Handy–Bessis bounds for the double well x⁸ + 0.5x⁶ − 2x⁴ − 0.5x²

A particle on the whole line has H = p² + V, with V = x⁸ + 0.5x⁶ − 2x⁴ − 0.5x² and ħ = 2m = 1. V has local minima of −1.05 at x ≈ ±0.947; a local maximum of 0 at x = 0. Bound the lowest level, E₀.

Bounds, including derived ones, are rounded outwards (lower ones down, upper ones up). Widths come from the printed numbers.

The lowest state has no node, so μₜ = ∫xᵗψ dx are the moments of a positive measure. For a test function h, (H − E)h = R with
  R = −h″ + (x⁸ + 0.5x⁶ − 2x⁴ − 0.5x² − E)h.
At E = E₀, ∫Rψ dx = 0. Taking h = xᵗ for even t gives
  μₜ₊₈ + 0.5μₜ₊₆ − 2μₜ₊₄ − 0.5μₜ₊₂ − Eμₜ − t(t − 1)μₜ₋₂ = 0
With μ₀ = 1, in terms of E, μ₂, μ₄ and μ₆,
  μ₈ = E + 0.5μ₂ + 2μ₄ − 0.5μ₆
  μ₁₀ = 2 − 0.5E − 0.25μ₂ + Eμ₂ − 0.5μ₄ + 2.25μ₆
  μ₁₂ = −1 + 2.25E + 13.125μ₂ − 0.5Eμ₂ + 4.25μ₄ + Eμ₄ − 1.625μ₆
  μ₁₄ = (72 − 26E − 109μ₂ + 36Eμ₂ + 446μ₄ − 8Eμ₄ + 81μ₆ + 16Eμ₆)/16
  μ₁₆ = (−104 + 162E + 32E² + 945μ₂ − 36Eμ₂ − 182μ₄ + 136Eμ₄ + 1643μ₆ − 32Eμ₆)/32

Their Hankel matrix must be positive. For instance,
  μ₄μ₈ − μ₆² = Eμ₄ + 0.5μ₂μ₄ + 2μ₄² − 0.5μ₄μ₆ − μ₆² ≥ 0
  μ₆μ₁₀ − μ₈² = −E² − Eμ₂ − 4Eμ₄ + 2μ₆ + 0.5Eμ₆ − 0.25μ₂² − 2μ₂μ₄ + 0.25μ₂μ₆ + Eμ₂μ₆ − 4μ₄² + 1.5μ₄μ₆ + 2μ₆² ≥ 0
Where that fails, some h has R > 0, which the integral above forbids at E₀. At E = 0.4,
  h = x⁶ − 3.5x⁴ − 5x² + 22
  h″ = 30x⁴ − 42x² − 10
  R = x¹⁴ − 3x¹² − 8.75x¹⁰ + 26x⁸ + 22.35x⁶ − 70.1x⁴ + 33x² + 1.2
R is positive, with minimum 1.2 at x ≈ ±0.939. As h > 0 too, the local energy E + R/h exceeds E, and E₀ > 0.4 (Barta).
At E = 1.6,
  h = x⁶ − 20x⁴ + 130x² − 180
  h″ = 30x⁴ − 240x² + 260
  R = x¹⁴ − 19.5x¹² + 118x¹⁰ − 75.5x⁸ − 341.6x⁶ + 297x⁴ + 122x² + 28
R is positive, with minimum 26 at x ≈ ±1.27. Here h changes sign at x ≈ ±1.37. Kept only where h < 0, so that hR < 0, the test function is a trial state of energy below E, so E₀ < 1.6.
The table has the best bounds found as more moments are used, each with an exactly checked h. Diagonalization guides the search for E. The interval's width is relative to the first excitation energy, E₁ − E₀ ≈ 2.79.

moments up to | largest parity block | E₀ | width | seconds
x⁸ | 3 | ≥ −1.1 | — | 0.02
x¹⁰ | 3 | ≥ −1.1 | — | 0.03
x¹² | 4 | ≥ −0.6 | — | 0.04
x¹⁴ | 4 | [0.50, 1.4] | 0.32 | 0.03
x¹⁶ | 5 | [0.51, 0.97] | 0.16 | 0.04
x²⁰ | 6 | [0.698, 0.80] | 0.037 | 0.05
x²⁴ | 7 | [0.717, 0.7376] | 0.0074 | 0.06
x²⁸ | 8 | [0.7329, 0.7370] | 0.0015 | 0.08
x³² | 9 | [0.7329, 0.73366] | 2.7×10⁻⁴ | 0.09
x⁴⁰ | 11 | [0.733511, 0.733529] | 6.5×10⁻⁶ | 0.1

Any positive factor may multiply both the measure and the test function, which changes the recursion. With moments up to x²⁰, and factors scaled to the diagonalized state's size:

factor | E₀ | width
exp(−0.3x²) | [0.66, 0.770] | 0.039
exp(−0.7x²) | [0.66, 0.748] | 0.032
exp(−2x²) | [0.701, 0.771] | 0.025
exp(−0.2x⁴) | [0.725, 0.7364] | 0.0041
exp(−0.5x⁴) | [0.7310, 0.7423] | 0.0041
exp(−x⁴) | ≤ 0.86 | —

With the factor exp(−0.5x⁴),
  R = −h″ + 4x³h′ + (x⁸ − 3.5x⁶ − 2x⁴ + 5.5x² − E)h
  μₜ₊₈ − 3.5μₜ₊₆ − 2μₜ₊₄ + 0.5(8t + 11)μₜ₊₂ − Eμₜ − t(t − 1)μₜ₋₂ = 0
At E = 0.68,
  h = x⁸ − 6x⁶ + 22x⁴ − 18.3x² + 53.4
  h′ = 8x⁷ − 36x⁵ + 88x³ − 36.6x
  h″ = 56x⁶ − 180x⁴ + 264x² − 36.6
  R = x¹⁶ − 9.5x¹⁴ + 41x¹² − 45.8x¹⁰ − 104.23x⁸ + 270.78x⁶ − 188.81x⁴ + 42.144x² + 0.288
R is positive, with minimum 0.29 at x = 0. Also h > 0, so E₀ > 0.68.
At E = 0.746,
  h = x¹⁰ − 6x⁸ + 17x⁶ − 41x⁴ + 32.6x² − 89.8
  h′ = 10x⁹ − 48x⁷ + 102x⁵ − 164x³ + 65.2x
  h″ = 90x⁸ − 336x⁶ + 510x⁴ − 492x² + 65.2
  R = x¹⁸ − 9.5x¹⁶ + 36x¹⁴ − 43x¹² − 83.646x¹⁰ + 294.076x⁸ − 309.082x⁶ + 140.286x⁴ − 26.2196x² + 1.7908
R is positive, with minimum 0.10 at x ≈ ±0.411. Here h changes sign at x ≈ ±2.03, so E₀ < 0.746.

moments up to | E₀ with this factor | width | seconds
x⁸ | ≥ −15.8 | — | 0.03
x¹⁰ | [−1.7, 1.9] | 1.3 | 0.03
x¹² | [0.51, 1.9] | 0.50 | 0.04
x¹⁴ | [0.51, 0.83] | 0.11 | 0.03
x¹⁶ | [0.695, 0.83] | 0.048 | 0.03
x²⁰ | [0.7310, 0.7423] | 0.0041 | 0.04
x²⁴ | [0.73333, 0.7344] | 3.8×10⁻⁴ | 0.05
x²⁸ | [0.733507, 0.733568] | 2.2×10⁻⁵ | 0.06
x³² | [0.7335213, 0.7335248] | 1.3×10⁻⁶ | 0.07
x⁴⁰ | [0.73352191, 0.73352193] | 7.2×10⁻⁹ | 0.1

Let E* be the lowest level for odd states. With test functions x exp(−0.5x⁴) h,
  R = −h″ + (4x³ − 2x⁻¹)h′ + (x⁸ − 3.5x⁶ − 2x⁴ + 9.5x² − E)h
  μₜ₊₈ − 3.5μₜ₊₆ − 2μₜ₊₄ + 0.5(8t + 19)μₜ₊₂ − Eμₜ − t(t + 1)μₜ₋₂ = 0
  μ₈ = E − 9.5μ₂ + 2μ₄ + 3.5μ₆
  μ₁₀ = 6 + 3.5E − 33.25μ₂ + Eμ₂ − 10.5μ₄ + 14.25μ₆
  μ₁₂ = 21 + 14.25E − 115.375μ₂ + 3.5Eμ₂ − 32.75μ₄ + Eμ₄ + 31.375μ₆
At E = 3.36,
  h = x⁸ − 7x⁶ + 22x⁴ − 26x² + 46
  h′ = 8x⁷ − 42x⁵ + 88x³ − 52x
  h″ = 56x⁶ − 210x⁴ + 264x² − 52
  R = x¹⁶ − 10.5x¹⁴ + 44.5x¹² − 47.5x¹⁰ − 144.86x⁸ + 403.52x⁶ − 326.92x⁴ + 84.36x² + 1.44
R is positive, with minimum 0.37 at x ≈ ±0.832. Also h > 0, so E* > 3.36.
At E = 3.7,
  h = x⁶ − 5x⁴ + 7.15x² − 15
  h′ = 6x⁵ − 20x³ + 14.3x
  h″ = 30x⁴ − 60x² + 14.3
  R = x¹⁴ − 8.5x¹² + 22.65x¹⁰ + 3.475x⁸ − 93x⁶ + 131.625x⁴ − 68.955x² + 12.6
R is positive, with minimum 0.20 at x ≈ ±0.702. Here h changes sign at x ≈ ±2.04, so E* < 3.7.
Moments up to x⁴⁰ put E* in [3.52025970, 3.52025973], and E* − E₀ in [2.78673777, 2.78673782].